N-representability conditions beyond T1 and T2: 8 electrons in 6 orbitals of FeH₃⁻

FeH₃⁻, trigonal planar at the metal. It lies in the xz plane. Bond lengths in Å: Fe–H3 1.60. We keep 8 electrons in 6 localized ROHF/def2-SVP orbitals of the triplet, and freeze the other 22. Filled in the mean field: 1 = dxy(Fe), 2 = dyz(Fe), 3 = σ(Fe–H3). Half filled: 4 = d(Fe), 5 = d′(Fe). Empty: 6 = dxz(Fe).

H = Σ h_pq E_pq + ½ Σ (pq|rs)(E_pq E_rs − δ_qr E_ps), where E_pq = a_p†a_q + b_p†b_q, and a and b annihilate up and down electrons. Our bounds are for this finite model, defined by these rounded integrals, with h_pq = h_qp, (pq|rs) = (qp|rs) = (rs|pq) and all others zero. All energies are in millihartree.
h11 = −5089, h22 = −5075, h33 = −2793, h44 = −4996, h55 = −5000, h66 = −4884, h12 = 12, h34 = 256, h35 = −167, h36 = 481, h45 = 6, h46 = 8, h56 = 8
(11|11) = 895, (11|22) = 826, (11|33) = 348, (11|44) = 815, (11|55) = 832, (11|66) = 799, (22|22) = 895, (22|33) = 340, (22|44) = 815, (22|55) = 833, (22|66) = 798, (33|33) = 540, (33|44) = 350, (33|55) = 337, (33|66) = 353, (44|44) = 872, (44|55) = 790, (44|66) = 817, (55|55) = 866, (55|66) = 774, (66|66) = 836
(12|12) = 34, (13|13) = 5, (14|14) = 33, (15|15) = 24, (16|16) = 33, (23|23) = 3, (24|24) = 34, (25|25) = 24, (26|26) = 32, (34|34) = 10, (35|35) = 4, (36|36) = 25, (45|45) = 36, (46|46) = 18, (56|56) = 35
(11|34) = −48, (11|35) = 27, (11|36) = −86, (11|45) = −17, (22|34) = −41, (22|35) = 24, (22|36) = −88, (22|45) = 17, (33|12) = −7, (33|34) = 6, (33|35) = 13, (33|36) = 25, (33|45) = −4, (33|56) = −6, (44|34) = −48, (44|35) = 27, (44|36) = −90, (44|45) = 1, (55|34) = −43, (55|35) = 25, (55|36) = −84, (66|34) = −45, (66|35) = 26, (66|36) = −91
(12|34) = −1, (12|35) = −3, (12|36) = 2, (12|56) = 16, (13|14) = −5, (13|15) = −1, (13|16) = −5, (13|23) = −2, (13|24) = −3, (13|25) = 2, (13|26) = 3, (14|15) = 9, (14|23) = 3, (14|26) = −15, (15|23) = 2, (15|26) = −9, (16|24) = 15, (16|25) = −9, (23|24) = −1, (23|26) = −6, (24|25) = −9, (34|35) = −2, (34|36) = 8, (34|45) = 4, (34|46) = −2, (34|56) = −1, (35|36) = −4, (35|45) = −3, (35|56) = −6, (36|45) = −1, (36|46) = −1, (36|56) = 3, (46|56) = −1

We want a narrow window on the energy E of the lowest triplet. What should we reach for if even the three-index conditions T1 and T2 aren't enough? The variational 2-RDM (two-electron reduced density matrix) lower bound, or bootstrap, is a semidefinite program. Its unknowns are the one- and two-body moments (expectation values), and it minimizes ⟨H⟩ under conditions that the true state meets. The moments that it finds, the minimizer, need not be those of any state. They can be taken real, and averaged over spin rotations and the changes of orbitals' signs that leave H unchanged. For an open shell, averaging over rotations makes the program smaller but the bound weaker. We start with the sum rules ⟨N⟩ = 8, ⟨E_pq N⟩ = 8⟨E_pq⟩ and ⟨S²⟩ = 2, and with ⟨O†O⟩ ≥ 0 for every O that removes two electrons (the P condition), adds two (Q) or moves one (G). Once we have added the three-index conditions, we set a target for the gap. At each step we try several further conditions, and keep the cheapest that meets the target, or else the cheapest that gains at least three quarters as much as the best.

For orbital 1, say, n1 = E11, m1 = 2 − n1, q1 = n1 − 1, S1 is its spin, and z1, s1 and d1 project on zero, single and double occupation. A configuration lists the number of electrons in each orbital. The upper bound comes from a trial state, here the lowest triplet eigenvector, at −19042.609. Its main configurations, with their weights rounded down, are 222110 85.2%, 112211 11.0%, 022112 1.8%, 202112 1.6%, 112121 0.10%, 221111 0.04%. Numbers are computed in floating point unless they are called proved. Proved bounds are rounded outwards. Unproved energies and gains can be off by 1 in their last digit, as we round them so that they add up. Working uses the printed numbers, an expectation value given without working uses the unrounded moments, and a 0 may be a small number rounded.

P, Q and G give −19079.885, which leaves a gap of 37.276. We show a few of the moments, rounded, in units of 10⁻³. We mostly pick ones that differ a lot from the trial state's, or that a test below depends on.
moment | meaning | trial state | minimizer
n6 | electrons in dxz(Fe) | 184 | 604
q4 | excess electrons in d(Fe) | 110 | 238
s5 | d′(Fe) singly occupied | 999 | 613
m1q5 | holes in dxy(Fe) times excess electrons in d′(Fe) | 1 | 369
m2q5 | holes in dyz(Fe) times excess electrons in d′(Fe) | 1 | 344
q4n6 | excess electrons in d(Fe) times electrons in dxz(Fe) | 110 | −200
E54 | an electron from d(Fe) to d′(Fe) | −4 | −12
Against the trial state, the minimizer changes the terms of H that move no electrons by +1.09. Among the others, it saves most on moving an electron from d(Fe) to d′(Fe) (−10.91), then two electrons from dyz(Fe) and d′(Fe) to dxy(Fe) and dxz(Fe) (−7.50), then a pair from d′(Fe) to dxz(Fe) (−7.03).

Erdahl's T1 condition is ⟨O†O + OO†⟩ ≥ 0 for any sum O of products of three annihilators. The three-body terms cancel. T2 is like T1, but for products of a creator followed by two annihilators. The negative eigenvalues of the whole T1 matrix, over spin orbitals, add up to −1080 in those units, with most weight on products of the orbitals 446 (19%), 246 (15%), 146 (11%) and 466 (8%). Those of T2 add up to −4249, led by 5†46 (6%), 2†46 (5%), 6†16 (4%) and 1†46 (4%).

To find the numbered tests, we scan thousands of simple inequalities at the minimizer, and pick a few that it breaks, favouring short ones with a large estimated gain.

(1) An odd number of electrons in dxz(Fe) leaves a net spin. With Y = 2 q4 + n6 − 1 and T = 2 S3 + S6, Y + 2Tz is odd, so its square is at least 1, and averaging over rotations gives 3Y² + 4T² ≥ 3.
⟨Y²⟩ = ⟨5 − 4 q4 − n6 − 4 s4 + 2 d6 + 4 q4n6⟩ = 5000 − 4(238) − 604 − 4(665) + 2(128) + 4(−200) = 240
⟨T²⟩ = ⟨3 s3 + ¾ s6 + 4 S3·S6⟩ = 3(0) + ¾(349) + 4(0) ≈ 262
⟨3Y² + 4T² − 3⟩ = 3(240) + 4(262) − 3000 = −1232, which is impossible. The trial state gives 1332.

(2) X = m1 + m2 − 2 q5 takes integer values, so X² ≥ X.
⟨X⟩ = ⟨m1 + m2 − 2 q5⟩ = 525 + 505 − 2(189) = 652
⟨X²⟩ = ⟨4 + m1 + m2 + 2 z1 + 2 z2 − 4 s5 + 2 m1m2 − 4 m1q5 − 4 m2q5⟩ = 4000 + 525 + 505 + 2(45) + 2(25) − 4(613) + 2(331) − 4(369) − 4(344) = 528
⟨½X(X − 1)⟩ = ½(528) − ½(652) = −62, which is impossible. The trial state gives 146.

T2′ extends T2 by letting each of its two squares add its own single annihilators, on any of the same orbitals, to O.
Adding all of T1, which costs 2695, leaves 31.184. Adding all of T2′ as well, which costs 30201, leaves 10.935.

Step 1. Together they give −19053.544, which leaves a gap of 10.935. We set a target of 0.4. The unit is now 10⁻⁴.
moment | meaning | trial state | minimizer
s4 | d(Fe) singly occupied | 8897 | 5662
s5 | d′(Fe) singly occupied | 9988 | 6770
S4·S5 | spin correlation of d(Fe) and d′(Fe) | 2221 | 418
E54 | an electron from d(Fe) to d′(Fe) | −39 | −114
E64² | a pair from d(Fe) to dxz(Fe) | 0 | −2105
Against the trial state, the minimizer changes the terms of H that move no electrons by −0.88. Among the others, it saves most on moving an electron from d(Fe) to d′(Fe) (−9.72), then a pair from d(Fe) to dxz(Fe) (−3.79).

We can ask that a few orbitals have a positive reduced density matrix, with only the electron numbers and spins that the other orbitals can complete. Its higher moments are new unknowns, shared with any other condition on those orbitals. Three-positivity is ⟨O†O⟩ ≥ 0 for every O with terms of degree one and three, with the three-body moments as new unknowns.
A condition's cost is its number of Lagrange multipliers: one for an equation or inequality, and r(r + 1)/2 for each spin block with r rows, which makes 2034 for P, Q and G. Its least eigenvalue is that of its matrix at the current minimizer, in the moments' units, with a row for each distinct product of operators. Its gain is the rise in the bound when we add it and solve again. A density matrix has a row for each allowed state. Higher moments are chosen to make the least eigenvalue as large as possible, even where kept conditions share them.
To search for good orbitals for a type and size of condition, we find its least eigenvalue on up to 20 sets, and try those where it is lowest. Other candidates may just take the orbitals of a numbered test.
condition | cost | least eigenvalue | gain
density matrix of {1,5,6} | 77 | −62 | 0.227
density matrix of {1,2,5,6} | 426 | −22 | 1.382
density matrix of {1,4,5,6} | 426 | −26 | 1.897
density matrix of {2,4,5,6} | 426 | −27 | 1.920
density matrices of all triples | 1540 | −62 | 0.933
three-positivity on {1,2,4,5} | 5732 | −20 | 0.128
three-positivity on {1,2,3,4,5} | 21330 | −20 | 0.141
three-positivity on {1,2,4,5,6} | 21330 | −96 | 7.272
We keep three-positivity on {1,2,4,5,6}, and the gap falls to 3.663.

Step 2.
moment | meaning | trial state | minimizer
s4 | d(Fe) singly occupied | 8897 | 6282
s5 | d′(Fe) singly occupied | 9988 | 8239
S2·S3 | spin correlation of dyz(Fe) and σ(Fe–H3) | 0 | −9
S3·S4 | spin correlation of σ(Fe–H3) and d(Fe) | 0 | −12
E54 | an electron from d(Fe) to d′(Fe) | −39 | −302

(3) While σ(Fe–H3) holds one electron, the other orbitals have spin ½ or 3/2, to make 1 in all. Then S3·S = ½(S² + S3² − (S − S3)²) is 1 or −½. So S3·S ≥ −½ s3.
⟨S3·S⟩ = ⟨¾ s3 + S1·S3 + S2·S3 + S3·S4 + S3·S5 + S3·S6⟩ = ¾(21) + (−7) + (−9) + (−12) + (−6) + (−7) = −25.25
⟨½ s3 + S3·S⟩ = ½(21) + (−25.25) = −14.75, which is impossible. The trial state gives 7.4. Mixing in 14.75/22.15 ≈ 67% of the trial state would repair it, so alone it can close at most that much of the gap.

The Brillouin conditions are ⟨[H, E_pq]⟩ = 0, which holds in any eigenstate.
condition | cost | least eigenvalue | gain
(3) alone | 1 | – | 0.024
Brillouin conditions | 15 | – | 0.003
density matrix of {3,4,6} | 77 | −0.14 | 0.035
density matrix of {1,2,4,6} | 426 | −2.2 | 0.889
density matrix of {1,4,5,6} | 426 | −3.4 | 1.134
density matrix of {2,4,5,6} | 426 | −3.7 | 1.184
three-positivity on {3,4,5,6} | 5732 | −4.4 | 0.070
three-positivity on {1,3,4,5,6} | 21330 | −6.7 | 0.118
three-positivity on {2,3,4,5,6} | 21330 | −6.3 | 0.108
We keep the density matrix of {2,4,5,6}, and the gap falls to 2.479.

Step 3.
moment | meaning | trial state | minimizer
m1 | holes in dxy(Fe) | 1490 | 3991
s5 | d′(Fe) singly occupied | 9988 | 8195
S1·S3 | spin correlation of dxy(Fe) and σ(Fe–H3) | 0 | −13
S2·S3 | spin correlation of dyz(Fe) and σ(Fe–H3) | 0 | −12
E54 | an electron from d(Fe) to d′(Fe) | −39 | −245

(4) The spin of σ(Fe–H3) can't pair fully with dxy(Fe), dyz(Fe), d(Fe) and d′(Fe) at once. They have spin j ≤ 2, and its product with a spin ½ is at least −(j + 1)/2. So S3·(S1 + S2 + S4 + S5) ≥ −(3/2) s3.
⟨(3/2) s3 + S1·S3 + S2·S3 + S3·S4 + S3·S5⟩ = (3/2)(23) + (−13) + (−12) + (−11) + (−11) = −12.5, which is impossible. The trial state gives 7.9. So alone it can close at most 12.5/20.4 ≈ 61% of the gap.

condition | cost | least eigenvalue | gain
(4) alone | 1 | – | 0.017
density matrix of {3,5,6} | 77 | −0.19 | 0.020
density matrix of {1,2,4,6} | 426 | −0.94 | 0.503
density matrix of {1,2,5,6} | 426 | −0.67 | 0.893
density matrix of {1,4,5,6} | 426 | −1.4 | 0.413
three-positivity on {3,4,5,6} | 5732 | −5.0 | 0.081
three-positivity on {1,3,4,5,6} | 21330 | −8.3 | 0.130
three-positivity on {2,3,4,5,6} | 21330 | −7.7 | 0.117
We keep the density matrix of {1,2,5,6}, and the gap falls to 1.586.

Step 4.
moment | meaning | trial state | minimizer
m1 | holes in dxy(Fe) | 1490 | 4063
s4 | d(Fe) singly occupied | 8897 | 6335
s5 | d′(Fe) singly occupied | 9988 | 8234
E54 | an electron from d(Fe) to d′(Fe) | −39 | −361
E62E14 | electrons from dyz(Fe) to dxz(Fe) and from d(Fe) to dxy(Fe) | −526 | 291
Against the trial state, the minimizer changes the terms of H that move no electrons by +4.75. Among the others, it saves most on moving an electron from d(Fe) to d′(Fe) (−7.46), then two electrons from dyz(Fe) and d(Fe) to dxy(Fe) and dxz(Fe) (−2.45).

condition | cost | least eigenvalue | gain
density matrix of {1,3,4} | 77 | −0.12 | 0.006
density matrix of {1,2,4,6} | 426 | −0.73 | 0.388
density matrix of {1,4,5,6} | 426 | −0.88 | 0.346
density matrix of {3,4,5,6} | 426 | −0.23 | 0.082
three-positivity on {3,4,5,6} | 5732 | −5.0 | 0.071
three-positivity on {1,3,4,5,6} | 21330 | −7.6 | 0.116
three-positivity on {2,3,4,5,6} | 21330 | −5.9 | 0.094
We keep the density matrix of {1,2,4,6}, and the gap falls to 1.198.

We stop here, at our limit of four steps.

These four additions cost 22608, and fall short of the target. Leaving out each addition in turn would lose 4.768, 0.633, 0.778 and 0.388. With our additions but without T2′, the gap would be 1.988. For the member of the multiplet with Sz = S, which S₊ annihilates, instead of the average over rotations, P, Q, G, T1 and T2′ alone would leave 1.790.

For the conditions that we kept, the Lagrange multipliers write H as a constant plus terms with nonnegative expectation values (a sum-of-squares certificate, too long to print). Rounding them and the trial state, checking in exact arithmetic and rounding the result outwards proves −19043.808 ≤ E ≤ −19042.609.
Evaluating the certificate in the trial state shows where the remaining gap is, rounded so as to add up: 0.060 in Q, 0.003 in G, 0.151 in all of T2′, 0.917 in three-positivity on {1,2,4,5,6}, 0.002 in the density matrix of {2,4,5,6}, 0.037 in the density matrix of {1,2,5,6} and 0.028 in the density matrix of {1,2,4,6}. The other conditions have under 0.001 each.